Vibrational levels v = 0 to 6 of ⁸⁹Y¹⁹F

The ¹Σ⁺ state of ⁸⁹Y¹⁹F, not rotating, is modelled in cm⁻¹ on the whole line by

H = −2.757 d²/dx² + V, V = 35620y² + 200y³ + 1500y⁴ + 2300y⁵ + 1800y⁶, y = 1 − e⁻ˣ < 1.

Here x = 1.6(r − 1.944) for a bond length r in Å, and the reduced mass 15.653 u gives the kinetic coefficient K = 2.757. V was fitted to CCSD(T)/def2-TZVPP energies from 1.73 to 2.26 Å (rms error 0.3 cm⁻¹ about its unrounded minimum) and made to keep a single well outside that range; the rounded numbers define H.

Enclose the eigenvalues E₀ < … < E₆. Could a single Morse curve have these 7 levels? All claims are about this model, not about experiment.

Bounds, including derived ones and any figure marked "at least", are rounded outwards (lower ones down, upper ones up). Unless stated otherwise, widths and differences come from the printed numbers.

A lower bound on E₆ from a trial function needs one on E₇ first. The Morse curve M = 35800(y + 0.0004)² − 9 lies under V, since V − M ≈ 8.994 − 28.64y − 180y² + 200y³ + 1500y⁴ + 2300y⁵ + 1800y⁶ is never negative for y ≤ 1 (Sturm's theorem). Its levels, 628.5844(v + ½) − 2.757(v + ½)² − 9, are lower bounds by the min–max principle: E₀ ≥ 304.6, E₁ ≥ 927.6, E₂ ≥ 1545.2, E₃ ≥ 2157.2, E₄ ≥ 2763.8, E₅ ≥ 3364.8, E₆ ≥ 3960.3 and E₇ ≥ 4550.3.

As trial functions take φ_v = exp(−(113.5 − v)x − 113.96e⁻ˣ) L_v^(227 − 2v)(227.92e⁻ˣ), with L a Laguerre polynomial. They are the eigenfunctions of a Morse curve close to 35805(y + 0.000351)², and their mean energies ε and variances σ² are rational. Kato's inequalities, ε − σ²/(β − ε) ≤ E_v ≤ ε + σ²/(ε − α) for E_(v−1) ≤ α < ε < β ≤ E_(v+1), pass each level's best bound so far to its neighbour. Going down, the first step is 3967.39079 − 29.267/(4550.3 − 3967.39079) for E₆. Going up from E₀ ≤ 312.7827, the first step is 934.43334 + 7.3041/621.65064 for E₁.

v | ε | σ² | lower | upper
0 | 312.78261 | 3.007 | 312.7777 | 312.7827
1 | 934.43334 | 7.3041 | 934.4214 | 934.4451
2 | 1551.01746 | 9.4621 | 1551.0019 | 1551.0329
3 | 2162.57091 | 9.2646 | 2162.5556 | 2162.5861
4 | 2769.12858 | 8.8021 | 2769.1139 | 2769.1431
5 | 3370.72428 | 12.860 | 3370.7027 | 3370.7457
6 | 3967.39079 | 29.267 | 3967.3405 | 3967.4399

Lehmann's method uses all functions at once: if (H − λ)(H − 4550.3) is negative on a j-dimensional space, at least j levels lie between λ and 4550.3, and as at most 7 lie below that, E_(7−j) > λ. Take exp(−(107.5 + k)x − 113.96e⁻ˣ) for k = 0, …, N − 1, which span φ₀ to φ₆ at N = 7. With Ritz values from above, the widths for some of the levels, in parts per million of the fundamental (621.7 cm⁻¹), are as follows. The first row is the table above, and the others are taken before rounding. Only the first row's time includes optimizing the exponents.

functions | E₀ | E₁ | E₃ | E₄ | E₅ | E₆ | time
one each | 8.0 | 38 | 49 | 47 | 69 | 160 | 700 ms
N = 7 | <0.001 | <0.001 | 0.018 | 5.1 | 14 | 70 | 6 ms
N = 11 | <0.001 | <0.001 | <0.001 | <0.001 | 0.0019 | 4.1 | 10 ms
N = 15 | <0.001 | <0.001 | <0.001 | <0.001 | <0.001 | <0.001 | 20 ms

For v = 3 and 4, ε is provably below E_v (by up to 0.0012), so the mean alone would have been a false upper bound. The best of these enclosures for ⁸⁹Y¹⁹F, rounded outwards, are:

v | E_v | E_v − 2E_(v−1) + E_(v−2)
0 | [312.77834, 312.77835] | –
1 | [934.43042, 934.43043] | –
2 | [1551.01693, 1551.01694] | [−5.06559, −5.06555]
3 | [2162.57212, 2162.57213] | [−5.03134, −5.03130]
4 | [2769.12879, 2769.12880] | [−4.99854, −4.99850]
5 | [3370.71826, 3370.71827] | [−4.96722, −4.96718]
6 | [3967.37049, 3967.37050] | [−4.93726, −4.93722]

A Morse spectrum has equal second differences, so these levels are not one. Extrapolating it from the lowest three gives 15E₂ − 24E₁ + 10E₀ for v = 6. That lies in [3966.70703, 3966.70752], and is too low by at least 0.66 cm⁻¹.

Gaps and ratios use the printed bounds unless stated. Intermediate decimals and uncertified values are each rounded from full precision.